A sum of squares for the transverse-field Ising model on a graph of seven sites and eight bonds

Each site has a spin ½ with Pauli matrices X, Y, Z, and a string is a product of these. Enclose the lowest eigenvalue E₀ of
  (a) H = −Z₁Z₂ − Z₁Z₃ − Z₂Z₃ + 3Z₃Z₄ + 3Z₄Z₅ − Z₅Z₆ − Z₅Z₇ − Z₆Z₇ − 2X₁ − 2X₂ − 2X₃ − 2X₄ − 2X₅ − 2X₆ − 2X₇
  (b) H = Z₁Z₂ − Z₁Z₃ − Z₂Z₃ + Z₃Z₄ + Z₄Z₅ − Z₅Z₆ − Z₅Z₇ + Z₆Z₇ − 4X₁ − 4X₂ − X₃ − 4X₄ − X₅ − 4X₆ − 4X₇

Bounds are rounded outwards (lower ones down, upper ones up). Unless stated otherwise, percentages come from the rounded numbers as printed.

(a) Giving each term its own lowest eigenvalue, E₀ ≥ −26. The aim is to write the energy as a constant plus squares A†A, whose means cannot be negative. H is unchanged by the site permutations (1 6 2 7)(3 5) and (1 2). Average the ground state over the group that these generate, and write ≃ between operators that then have equal means. Then H ≃ −2Z₁Z₂ − 4Z₁Z₃ + 6Z₃Z₄ − 8X₁ − 4X₃ − 2X₄. In A†A, two strings with real coefficients leave a cross term only if they commute, and a relative factor i reverses that. Take
  A₁ = 4 + 3Z₃Z₄ − 2X₃ − X₄ − iY₁Z₃
    A₁†A₁ = 31 + 24Z₃Z₄ − 16X₃ − 8X₄ + 4X₃X₄ + 4Y₁Y₃
  A₂ = 2X₃ − 3X₄ + 2iY₄Z₅
    A₂†A₂ = 17 − 12X₃X₄ + 12Z₄Z₅ ≃ 17 − 12X₃X₄ + 12Z₃Z₄
  A₃ = 5Z₅ + 2Z₆ − 10Z₇ − iY₅ + 8iY₇
    A₃†A₃ = 194 + 20Z₅Z₆ − 100Z₅Z₇ − 10X₅ − 40Z₆Z₇ − 160X₇ − 16Y₅Y₇ ≃ 194 − 80Z₁Z₃ − 10X₃ − 40Z₁Z₂ − 160X₁ − 16Y₁Y₃
Let W = 13A₁†A₁ + 4A₂†A₂ + 3A₃†A₃, and compare it with the energy term by term:
operator | coefficient in W | in 60H
Z₁Z₂ | 3·(−40) = −120 | −120
Z₁Z₃ | 3·(−80) = −240 | −240
Z₃Z₄ | 13·24 + 4·12 = 360 | 360
X₁ | 3·(−160) = −480 | −480
X₃ | 13·(−16) + 3·(−10) = −238 | −240
X₄ | 13·(−8) = −104 | −120
X₃X₄ | 13·4 + 4·(−12) = 4 | 0
Y₁Y₃ | 13·4 + 3·(−16) = 4 | 0
1 | 13·31 + 4·17 + 3·194 = 1053 | 0
So 60H ≃ W − 1053 − 2X₃ − 16X₄ − 4X₃X₄ − 4Y₁Y₃. As ⟨W⟩ ≥ 0 and no string's mean exceeds 1 in size, E₀ ≥ (−1053 − 2 − 16 − 4 − 4)/60 = −1079/60 ≥ −17.9834.

For an upper bound, take these blocks side by side (unnormalized, with Z = 1 on ↑):
  2|↑↑⟩ + 3|↑↓⟩ + 3|↓↑⟩ + 6|↓↓⟩ on sites 1 and 2, with ⟨X₁⟩ = ⟨X₂⟩ = 24/29, ⟨Z₁⟩ = ⟨Z₂⟩ = −16/29, ⟨Z₁Z₂⟩ = 11/29
  2|↑↑⟩ + |↑↓⟩ + 7|↓↑⟩ + |↓↓⟩ on sites 3 and 4, with ⟨X₃⟩ = 6/11, ⟨Z₃⟩ = ⟨Z₃Z₄⟩ = −9/11, ⟨X₄⟩ = 18/55, ⟨Z₄⟩ = 51/55
  |↑↑⟩ + |↑↓⟩ + 3|↓↑⟩ + 6|↓↓⟩ on sites 5 and 7, with ⟨X₅⟩ = 18/47, ⟨Z₅⟩ = −43/47, ⟨X₇⟩ = 38/47, ⟨Z₇⟩ = −27/47, ⟨Z₅Z₇⟩ = 27/47
  |↑⟩ + 2|↓⟩ on site 6, with ⟨X₆⟩ = 4/5, ⟨Z₆⟩ = −3/5
A term's mean is the product of its parts' means in the blocks. This gives ⟨H⟩ = −11/29 − (−16/29)·(−9/11) − (−16/29)·(−9/11) + 3·(−9/11) + 3·(51/55)·(−43/47) − (−43/47)·(−3/5) − 27/47 − (−3/5)·(−27/47) − 2·(24/29) − 2·(24/29) − 2·(6/11) − 2·(18/55) − 2·(18/47) − 2·(4/5) − 2·(38/47) ≤ −16.7886.

Hence −17.9834 ≤ E₀ ≤ −16.7886, a gap of 7.1% of the trial energy's depth below the spectrum's mean (at 0). Numerically (uncertified) E₀ ≈ −17.3152, so the lower bound has 56% of the slack. Of the unrounded lower bound's slack in the ground state, in shares rounded to add up, the squares in turn hold 35%, 16%, 12%, and the leftover terms 37%.

(b) Term by term, E₀ ≥ −30. Average as before. Then H ≃ 2Z₁Z₂ − 4Z₁Z₃ + 2Z₃Z₄ − 16X₁ − 2X₃ − 4X₄. Take
  A₁ = 8 + Z₁Z₂ − 2Z₁Z₃ − 8X₁
    A₁² = 133 + 16Z₁Z₂ − 32Z₁Z₃ − 128X₁ − 4Z₂Z₃ ≃ 133 + 16Z₁Z₂ − 36Z₁Z₃ − 128X₁
  A₂ = 8 − 8X₅ + 3iY₄Z₅ − Z₃Z₅
    A₂†A₂ = 138 − 128X₅ − 16Z₃Z₅ − 48Y₄Y₅ ≃ 138 − 128X₃ − 16Z₃Z₅ − 48Y₃Y₄
  A₃ = Z₃ + 6Z₄ + 2Z₅ − 6iY₄ − iY₅
    A₃†A₃ = 78 + 12Z₃Z₄ + 4Z₃Z₅ + 24Z₄Z₅ − 72X₄ − 4X₅ + 12Y₄Y₅ ≃ 78 + 36Z₃Z₄ + 4Z₃Z₅ − 72X₄ − 4X₃ + 12Y₃Y₄
Let W = 8A₁² + A₂†A₂ + 4A₃†A₃:
operator | in W | in 72H
Z₁Z₂ | 8·16 = 128 | 144
Z₁Z₃ | 8·(−36) = −288 | −288
Z₃Z₄ | 4·36 = 144 | 144
X₁ | 8·(−128) = −1024 | −1152
X₃ | −128 + 4·(−4) = −144 | −144
X₄ | 4·(−72) = −288 | −288
Z₃Z₅ | −16 + 4·4 = 0 | 0
Y₃Y₄ | −48 + 4·12 = 0 | 0
1 | 8·133 + 138 + 4·78 = 1514 | 0
So 72H ≃ W − 1514 + 16Z₁Z₂ − 128X₁. Thus E₀ ≥ (−1514 − 16 − 128)/72 = −829/36 ≥ −23.0278.

For an upper bound, take these blocks side by side:
  4|↑↑↑⟩ + 3|↑↑↓⟩ + 4|↑↓↑⟩ + 4|↑↓↓⟩ + 4|↓↑↑⟩ + 4|↓↑↓⟩ + 3|↓↓↑⟩ + 4|↓↓↓⟩ on sites 1, 2 and 3, with ⟨X₁⟩ = ⟨X₂⟩ = ⟨X₃⟩ = 56/57, ⟨Z₃⟩ = 0, ⟨Z₁Z₂⟩ = −7/57, ⟨Z₁Z₃⟩ = ⟨Z₂Z₃⟩ = 7/57
  5|↑↑↑⟩ + 4|↑↑↓⟩ + 5|↑↓↑⟩ + 6|↑↓↓⟩ + 6|↓↑↑⟩ + 5|↓↑↓⟩ + 4|↓↓↑⟩ + 5|↓↓↓⟩ on sites 4, 5 and 7, with ⟨X₄⟩ = ⟨X₇⟩ = 50/51, ⟨Z₄⟩ = ⟨Z₅⟩ = ⟨Z₇⟩ = 0, ⟨X₅⟩ = 49/51, ⟨Z₄Z₅⟩ = −10/51, ⟨Z₅Z₇⟩ = 10/51
  |↑⟩ + |↓⟩ on site 6, with ⟨X₆⟩ = 1, ⟨Z₆⟩ = 0
This gives ⟨H⟩ = −7/57 − 7/57 − 7/57 − 10/51 − 10/51 − 4·(56/57) − 4·(56/57) − 56/57 − 4·(50/51) − 49/51 − 4 − 4·(50/51) ≤ −22.4066.

Hence −23.0278 ≤ E₀ ≤ −22.4066, a gap of 2.8% of the trial energy's depth below the spectrum's mean (at 0). Numerically E₀ ≈ −22.6481, so the lower bound has 61% of the slack. The squares hold 11%, 22%, 4%, and the leftover terms 63%.